Local-energy lower bounds in the S sector of charges −1, −1, +2 with masses 6, 1, ∞

Particles 1, 2 and 3 have charges −1, −1, +2 and masses 6, 1, ∞, and move in continuous space. With ħ = 1,
H = p₁²/12 + p₂²/2 − 2/r₁ − 2/r₂ + 1/r₁₂,
where r₁ and r₂ are measured from particle 3.
The S sector has L = 0 and even parity. Its continuum starts at E∞ = −12, the 1s energy of the pair (1, 3). Bound the bottom E₁ of its spectrum from below without knowing any higher level, with gaps relative to the binding energy B = E∞ − E₁.

Bounds and the final range are rounded outwards (lower ends down, upper ends up). Gaps come from the printed numbers.

Barta's inequality. Take φ = exp(−S), which needn't be normalizable. Writing ψ = φf gives ⟨H⟩ = ∫ |φ|² Σᵢ|∇ᵢf|²/(2mᵢ) + ⟨Hφ/φ⟩, so E₁ is at least the infimum of the local energy Hφ/φ = V + Σᵢ(ΔᵢS − |∇ᵢS|²)/(2mᵢ). The poles of the potential V cancel if S's slope in each distance is exactly that pair's reduced mass times its attraction, here 6 × 2, 1 × 2 and −(6/7) × 1. That gives S₀ = 12r₁ + 2r₂ − (6/7)r₁₂ and, with θᵢ the angle at particle i,
Hφ/φ = −101/7 + (12/7) cos θ₁ + (12/7) cos θ₂.
This is least on a straight line, since a stationary triangle would need all three cosines' coefficients to share a strict sign. With particle 1, 2 or 3 in the middle it is −101/7, −101/7 or −11, so E₁ ≥ −101/7. Dropping the repulsion gives −14, which is better. From above, 111 Hylleraas terms give E₁ ≤ −12.51618, which sets the scale B ≈ 0.5162.

Cubic corrections. Take S = S₀ + P/(ℓ² + r₁² + r₂²) with ℓ = 0.3, where the cubic P leaves those slopes unchanged wherever two particles meet. Hφ/φ is concave in P, so the best P solves a convex problem. Its terms were dropped one at a time, always the one least missed on a sample of triangles. The table admits them in the reverse order, and gives the best bound so far:
term added | E₁ ≥ | gap/B
r₂² | −101/7 | 3.7
r₂(r₁² − r₁₂²) | −101/7 | 3.7
r₁³ | −13.78 | 2.4
r₂³ | −13.151 | 1.2
[r₁r₂(r₁ + r₂ − r₁₂) + r₁₂(r₁² + r₂²)/2] | −13.059 | 1.1
r₁(r₂² − r₁₂²) | −13.037 | 1.0
r₁₂³ | −12.827 | 0.60
r₁² | −12.721 | 0.40
r₁₂² | −12.721 | 0.40
r₁₂(r₁² − r₂²) | −12.719 | 0.39
With all the terms, ℓ = 0.1 gives −12.797, ℓ = 0.7 gives −12.78 and ℓ = 2 gives −13.017.

Certificates. Clearing denominators turns Hφ/φ − E into a polynomial of degree 11, and its Bernstein coefficients are checked to be nonnegative on boxes of size and shape that cover all triangles, however large. With P's coefficients rounded, which can cost a little,
P = 0.4r₂² − 0.92r₁³ − 0.52r₂(r₁² − r₁₂²) proves E₁ ≥ −13.8;
P = 0.111r₂² − 1.53r₁³ − 0.289r₂³ − 0.49r₂(r₁² − r₁₂²) proves E₁ ≥ −13.156;
P = 0.276r₁² + 0.116r₂² − 1.73r₁³ − 0.704r₂³ − 0.308r₁₂³ − 0.413r₁(r₂² − r₁₂²) − 0.741r₂(r₁² − r₁₂²) + 0.613[r₁r₂(r₁ + r₂ − r₁₂) + r₁₂(r₁² + r₂²)/2] proves E₁ ≥ −12.727. On a few triangles, the local energy of S₀ compares as follows with that for the last P, whose three parts use the unrounded slopes:
r₁, r₂, r₁₂ | Hφ/φ for S₀ | S's three slopes | V | terms linear in S | quadratic term | Hφ/φ
0.1, 0.2, 0.1 | −14.43 | 12.0, 1.82, −0.631 | −20.000 | 21.699 | −14.014 | −12.315
0.1, 0.5, 0.4 | −14.43 | 12.0, 1.40, −0.198 | −21.50 | 22.14 | −13.13 | −12.49
0.1, 0.5, 0.6 | −11.00 | 12.0, 1.59, −0.256 | −22.33 | 22.30 | −12.44 | −12.47
0.2, 0.1, 0.1 | −14.43 | 11.4, 2.05, −0.677 | −20.000 | 21.583 | −13.266 | −11.683
0.2, 1, 1 | −12.58 | 11.9, 1.25, −0.0435 | −11.00 | 10.98 | −12.58 | −12.60
0.4, 0.5, 0.1 | −14.43 | 11.1, 1.76, −0.655 | 1.000 | 0.567 | −12.185 | −10.618
0.5, 0.2, 0.4 | −13.38 | 10.3, 2.32, −0.427 | −11.50 | 13.63 | −11.35 | −9.22
0.6, 0.8, 1 | −12.03 | 10.8, 1.82, −0.151 | −4.83 | 4.35 | −11.08 | −11.56

What holds the cubic bound down at ℓ = 0.3. The dual optimum (uncertified) is a distribution over the triangles where Hφ/φ is least. Each row merges nearby triangles and shows the heaviest:
weight | r₁, r₂, r₁₂
45% | 0.166, 0.516, 0.603
19% | ≈ 0, 0.469, 0.469 (flat)
19% | infinitely large, as 1.00 : 0.75 : 0.25 (flat)
15% | infinitely large, as 0.03 : 0.98 : 1.00
2% | 0.161, ≈ 0, 0.161 (flat)
< 1% | all others

Higher degrees. Take S = S₀ + P/(ℓ² + r₁² + r₂²)ⁿ, with P of degree 2n + 1 and ℓ from a coarse scan:
n | coefficients | ℓ | E₁ ≥ | gap/B | seconds
1 | 10 | 0.3 | −12.719 | 0.39 | 3
2 | 40 | 0.3 | −12.5333 | 0.033 | 20
3 | 98 | 0.3 | −12.51986 | 0.0071 | 90
So −12.51986 ≤ E₁ ≤ −12.51618. The binding energy lies between 0.51618 and 0.51986.